Concavity in a coupling for the transverse-field Ising model on a triangular prism

The bonds ⟨ij⟩ are 1–2, 1–3, 1–4, 2–3, 2–5, 3–6, 4–5, 4–6, 5–6. With Pauli matrices, H = Σ J ZᵢZⱼ − Σ h Xᵢ. Bound the lowest eigenvalue E(h) over the whole range given, and at its midpoint the ground-state mean O of dH/dh, which is −Σ Xᵢ.
  (a) J = −2 on 1–4, 2–5, 3–6 and −1 elsewhere; 1 ≤ h ≤ 3
  (b) J = 1; 1 ≤ h ≤ 5
  (c) J = 1; 1 ≤ h ≤ 3

Bounds are rounded outwards (lower ones down, upper ones up). Percentages come from the rounded numbers as printed.

(a) No off-diagonal element is positive, so by Perron–Frobenius some ground state is nonnegative and has every symmetry. Up to the site permutations (1 5 3 4 2 6) and (1 2)(4 5), and flipping all spins, the amplitudes (with their weights) are ψ₁ on ↑↑↑↑↑↑ (2), ψ₂ on ↓↑↑↑↑↑ (12), ψ₃ on ↓↓↑↑↑↑ (12), ψ₄ on ↓↑↑↓↑↑ (6), ψ₅ on ↓↑↑↑↓↑ (12), ψ₆ on ↓↓↓↑↑↑ (2), ψ₇ on ↓↓↑↓↑↑ (12), ψ₈ on ↓↓↑↑↑↓ (6). The weight w counts the configurations that share an amplitude. H is symmetric for the squared norm Σ wψ², and ⟨H⟩ = Σ wψ(Hψ)/Σ wψ². On the amplitudes, H acts as
  (Hψ)₁ = −12ψ₁ − 6hψ₂
  (Hψ)₂ = −hψ₁ − 4ψ₂ − 2hψ₃ − hψ₄ − 2hψ₅
  (Hψ)₃ = −2hψ₂ − hψ₆ − 2hψ₇ − hψ₈
  (Hψ)₄ = −2hψ₂ − 4ψ₄ − 4hψ₇
  (Hψ)₅ = −2hψ₂ + 4ψ₅ − 2hψ₇ − 2hψ₈
  (Hψ)₆ = −6hψ₃
  (Hψ)₇ = −2hψ₃ − 2hψ₄ − 2hψ₅
  (Hψ)₈ = −2hψ₃ − 4hψ₅ + 8ψ₈

For any positive ψ, the lowest level is a weighted average of the entry-by-entry ratios Hψ/ψ, as the overlap of ψ with that nonnegative ground state shows. So the least ratio is a lower bound (Barta). Barta's bound at the two ends:
  at h = 1, ψ = (59, 8, 2, 3, 2, 1, 2, 1) gives Hψ = (−756, −102, −22, −36, −14, −12, −14, −4) and E ≥ −756/59 ≥ −12.82
  at h = 3, ψ = (59, 26, 16, 21, 13, 15, 15, 9) gives Hψ = (−1176, −518, −318, −420, −248, −288, −300, −180) and E ≥ −20
A minimum of linear functions is concave, so in between E lies above the chord through these bounds: E ≥ −9.23 − 3.59h.

The trial state (15, 4, 2, 2, 1, 1, 1, 1) gives
  E ≤ [−5400 − 768 − 96 + 48 + 48 + (−720 − 1104 − 288 − 144 − 144 − 24 − 120 − 48)h]/(450 + 192 + 48 + 24 + 12 + 2 + 12 + 6) = (−6168 − 2592h)/746,
so −16.410 ≤ E(2) ≤ −15.21. The midpoint's ground state is a trial state at both ends, so E(midpoint ± s) ≤ E(midpoint) ± sO. Thus (−20 + 15.21) ≤ O ≤ (−15.21 + 12.82), or −4.790 ≤ O ≤ −2.390. Numerically (uncertified) E(2) ≈ −15.333 and O ≈ −3.671, so the range is 65% of |O|.

(b) Now
  (Hψ)₁ = 9ψ₁ − 6hψ₂
  (Hψ)₂ = −hψ₁ + 3ψ₂ − 2hψ₃ − hψ₄ − 2hψ₅
  (Hψ)₃ = −2hψ₂ + ψ₃ − hψ₆ − 2hψ₇ − hψ₈
  (Hψ)₄ = −2hψ₂ + ψ₄ − 4hψ₇
  (Hψ)₅ = −2hψ₂ − 3ψ₅ − 2hψ₇ − 2hψ₈
  (Hψ)₆ = −6hψ₃ + 3ψ₆
  (Hψ)₇ = −2hψ₃ − 2hψ₄ − 2hψ₅ − ψ₇
  (Hψ)₈ = −2hψ₃ − 4hψ₅ − 5ψ₈

Barta's bound at the two ends:
  at h = 1, ψ = (3, 6, 8, 6, 20, 5, 10, 33) gives Hψ = (−9, −47, −62, −46, −158, −33, −78, −261) and E ≥ −87/11 ≥ −7.91
  at h = 5, ψ = (28, 36, 39, 39, 48, 35, 43, 53) gives Hψ = (−828, −1097, −1191, −1181, −1464, −1065, −1303, −1615) and E ≥ −397/13 ≥ −30.54
The chord gives E ≥ −2.2525 − 5.6575h.

The trial state (4, 6, 7, 7, 10, 6, 8, 12) gives
  E ≤ [288 + 1296 + 588 + 294 − 3600 + 216 − 768 − 4320 + (−288 − 3240 − 3864 − 1848 − 6240 − 504 − 4608 − 3888)h]/(32 + 432 + 588 + 294 + 1200 + 72 + 768 + 864) = (−6006 − 24480h)/4250,
so −19.225 ≤ E(3) ≤ −18.69. The ends then give (−30.54 + 18.69)/2 ≤ O ≤ (−18.69 + 7.91)/2, or −5.925 ≤ O ≤ −5.390. Numerically E(3) ≈ −18.699 and O ≈ −5.778, so the range is 9.3% of |O|.

(c) Now
  (Hψ)₁ = 9ψ₁ − 6hψ₂
  (Hψ)₂ = −hψ₁ + 3ψ₂ − 2hψ₃ − hψ₄ − 2hψ₅
  (Hψ)₃ = −2hψ₂ + ψ₃ − hψ₆ − 2hψ₇ − hψ₈
  (Hψ)₄ = −2hψ₂ + ψ₄ − 4hψ₇
  (Hψ)₅ = −2hψ₂ − 3ψ₅ − 2hψ₇ − 2hψ₈
  (Hψ)₆ = −6hψ₃ + 3ψ₆
  (Hψ)₇ = −2hψ₃ − 2hψ₄ − 2hψ₅ − ψ₇
  (Hψ)₈ = −2hψ₃ − 4hψ₅ − 5ψ₈

Barta's bound at the two ends:
  at h = 1, ψ = (3, 6, 8, 6, 20, 5, 10, 33) gives Hψ = (−9, −47, −62, −46, −158, −33, −78, −261) and E ≥ −87/11 ≥ −7.91
  at h = 3, ψ = (20, 30, 34, 33, 48, 29, 39, 57) gives Hψ = (−360, −561, −638, −615, −900, −525, −729, −1065) and E ≥ −319/17 ≥ −18.77
The chord gives E ≥ −2.48 − 5.43h.

The trial state (3, 6, 7, 6, 12, 5, 8, 15) gives
  E ≤ [162 + 1296 + 588 + 216 − 5184 + 150 − 768 − 6750 + (−216 − 3384 − 4032 − 1584 − 8352 − 420 − 4800 − 5580)h]/(18 + 432 + 588 + 216 + 1728 + 50 + 768 + 1350) = (−10290 − 28368h)/5150,
so −13.340 ≤ E(2) ≤ −13.01. The ends then give (−18.77 + 13.01) ≤ O ≤ (−13.01 + 7.91), or −5.760 ≤ O ≤ −5.100. Numerically E(2) ≈ −13.025 and O ≈ −5.523, so the range is 12% of |O|.